Confining the equilibrium size of ¹Σg⁺ in two electrons on four charges 2/3 (line with spacings R, 2R/3 and R)

Two electrons move in the continuum around fixed point charges: X(1), X(2), X(3) and X(4) lie on a line in that order, with spacings R, 2R/3 and R. In atomic units Ĥ = h₁ + h₂ + 1/r₁₂ + C/R, with h = −∇²/2 − (2/3)/r_X(1) − (2/3)/r_X(2) − (2/3)/r_X(3) − (2/3)/r_X(4). Here C/R is the centres' exact repulsion, so C is (4/9)/0.6667 + 2·(4/9)/1 + 2·(4/9)/1.6667 + (4/9)/2.6667 ≈ 2.256. The point group is D∞h, of whose rotations about the z axis only multiples of 45° are used to sort the states. E(R) is the lowest level in ¹Σg⁺ (totally symmetric). Where is its minimum, with the shape held fixed?

Bounds are rounded outwards (lower ones down, upper ones up), C is rounded down in the bound for small R, and each chord's constant term comes from its rounded slope. Gaps and percentages come from the printed numbers, and the gaps are rounded up.

At each size, h is replaced by certified lower bounds on its levels, and 1/r₁₂ by the smaller (Q r₁₂ Q)⁻¹ on a set Q of orbital pairs. That is Bazley's lower bound on E, and it also gives a ρ below the next level. A normalized ψ of K correlated Gaussians gives the upper bound λ, with residual r = (Ĥ − λ)ψ. For a shift c that makes Ĥ + c positive, (Ĥ − E)(Ĥ − ρ)/(Ĥ + c) ≥ 0. This weighted form of Temple's inequality puts E within the gap μ(ρ + c)/(ρ − λ) of λ, for a certified μ ≥ ⟨r|(Ĥ + c)⁻¹|r⟩, rounded up far enough to cover the rounding of λ. An uncertified scan with a small basis locates the well and guides the choice of sizes. At R = 2, where ρ = −0.347 and c = 2.283:

K | λ | weighted gap
8 | −0.7401 | 0.0126·1.936/0.3931 ≤ 0.0621
16 | −0.7442 | 0.00267·1.936/0.3972 ≤ 0.0131
32 | −0.74510 | 0.000432·1.936/0.39810 ≤ 0.00211
64 | −0.745249 | 4.24×10⁻⁵·1.936/0.398249 ≤ 0.000207
128 | −0.7452635 | 4.48×10⁻⁶·1.936/0.3982635 ≤ 0.0000218
256 | −0.74526487 | 4.95×10⁻⁷·1.936/0.39826487 ≤ 0.00000241

The well's lowest upper bound is U = −0.74526487, at R = 2. Other sizes, each with its own c, can do with fewer Gaussians where they lie well above that:

R | Bazley | ρ | K | λ | weighted gap | best lower bound L | seconds
1 | −0.5292 | 0.218 | 8 | −0.5003 | 0.00931·3.463/0.7183 ≤ 0.0449 | −0.5292 | 4.2
1.65 | −0.7473 | −0.245 | 64 | −0.731921 | 3.82×10⁻⁵·2.448/0.486921 ≤ 0.000193 | −0.732114 | 6.9
1.9 | −0.7576 | −0.318 | 128 | −0.7444076 | 3.48×10⁻⁶·2.005/0.4264076 ≤ 0.0000164 | −0.7444240 | 14
1.975 | −0.7579 | −0.339 | 256 | −0.74521632 | 3.96×10⁻⁷·1.949/0.40621632 ≤ 0.00000190 | −0.74521822 | 40
1.992 | −0.7577 | −0.344 | 256 | −0.74526043 | 4.75×10⁻⁷·1.934/0.40126043 ≤ 0.00000229 | −0.74526272 | 46
2 | −0.7578 | −0.347 | 256 | −0.74526487 | 4.95×10⁻⁷·1.936/0.39826487 ≤ 0.00000241 | −0.74526728 | 49
2.007 | −0.7577 | −0.349 | 256 | −0.74526044 | 4.44×10⁻⁷·1.938/0.39626044 ≤ 0.00000218 | −0.74526262 | 40
2.025 | −0.7577 | −0.354 | 256 | −0.74521424 | 3.86×10⁻⁷·1.923/0.39121424 ≤ 0.00000190 | −0.74521614 | 43
2.1 | −0.7560 | −0.371 | 128 | −0.7445239 | 3.58×10⁻⁶·1.865/0.3735239 ≤ 0.0000179 | −0.7445418 | 16
2.4 | −0.7477 | −0.436 | 64 | −0.735876 | 5.39×10⁻⁵·1.715/0.299876 ≤ 0.000309 | −0.736185 | 8.0
3.8 | −0.6654 | −0.519 | 16 | −0.6592 | 0.00350·1.378/0.1402 ≤ 0.0345 | −0.6654 | 5.3
8 | −0.5263 | −0.502 | 8 | −0.5166 | 0.0133·1.327/0.0146 ≤ 1.2089 | −0.5263 | 4.4
17 | −0.4760 | −0.474 | 8 | −0.4669 | no bound | −0.4760 | 11

Scaling lengths by R turns R²Ĥ into a kinetic energy plus R times a fixed potential, so R²E is concave and lies above its chords. Between sizes a and b, R²(E − U) is therefore at least its own chord less |U|(R − a)(b − R). Give each size with L > U the reach w = R√((L − U)/|U|), rounded down. By Cauchy–Schwarz, E stays above U between two sizes whose reaches add up to more than the step between them:

R | L − U | w | w + next w, against the step
1 | 0.21606487 | 0.538 | 0.757 > 0.65
1.65 | 0.01315087 | 0.219 | 0.2828 > 0.25
1.9 | 0.00084087 | 0.0638 | 0.0794 > 0.075
1.975 | 0.00004665 | 0.0156 | 0.01898 > 0.017
1.992 | 0.00000215 | 0.00338 | —
2 | −0.00000241 | no reach | —
2.007 | 0.00000225 | 0.00348 | 0.01978 > 0.018
2.025 | 0.00004873 | 0.0163 | 0.0817 > 0.075
2.1 | 0.00072307 | 0.0654 | 0.3294 > 0.3
2.4 | 0.00907987 | 0.264 | 1.504 > 1.4
3.8 | 0.07986487 | 1.24 | 5.57 > 4.2
8 | 0.21896487 | 4.33 | 14.53 > 9
17 | 0.26926487 | 10.2 | —

For small R, uniting the centres and dropping the electrons' repulsion (1s², charge 8/3) gives E ≥ −64/9 + 2.2555/R, which is at least 0.40 up to R = 0.3. Its reach there is 0.371, and 0.909 > 0.7 joins it to R = 1. For large R, the lowest level of h is above −0.3453 at R = 17 and never falls on stretching (Lieb and Simon), so from there on E ≥ −0.6906 > U. Over all R, then, E is lowest between R = 1.992 and 2.007 (±0.38%). The chords there, rounded down to R²E ≥ 2.97366843 − 2.97736878R and 2.98613982 − 2.98360447R, keep E above −0.7452685 and −0.7452679, so that minimum is in [−0.7452685, −0.74526487]. The minimum is between 0.30082042 and 0.3008241 below separated centres with one 1s electron on a charge 2/3 and one 1s electron on another charge 2/3 (−2/9 − 2/9 = −4/9), a depth known to ±0.00061%. Other ways of breaking up, or of changing shape, may lie lower. Bazley's bounds alone first exceed U at R = 1 and 3.8, going outwards.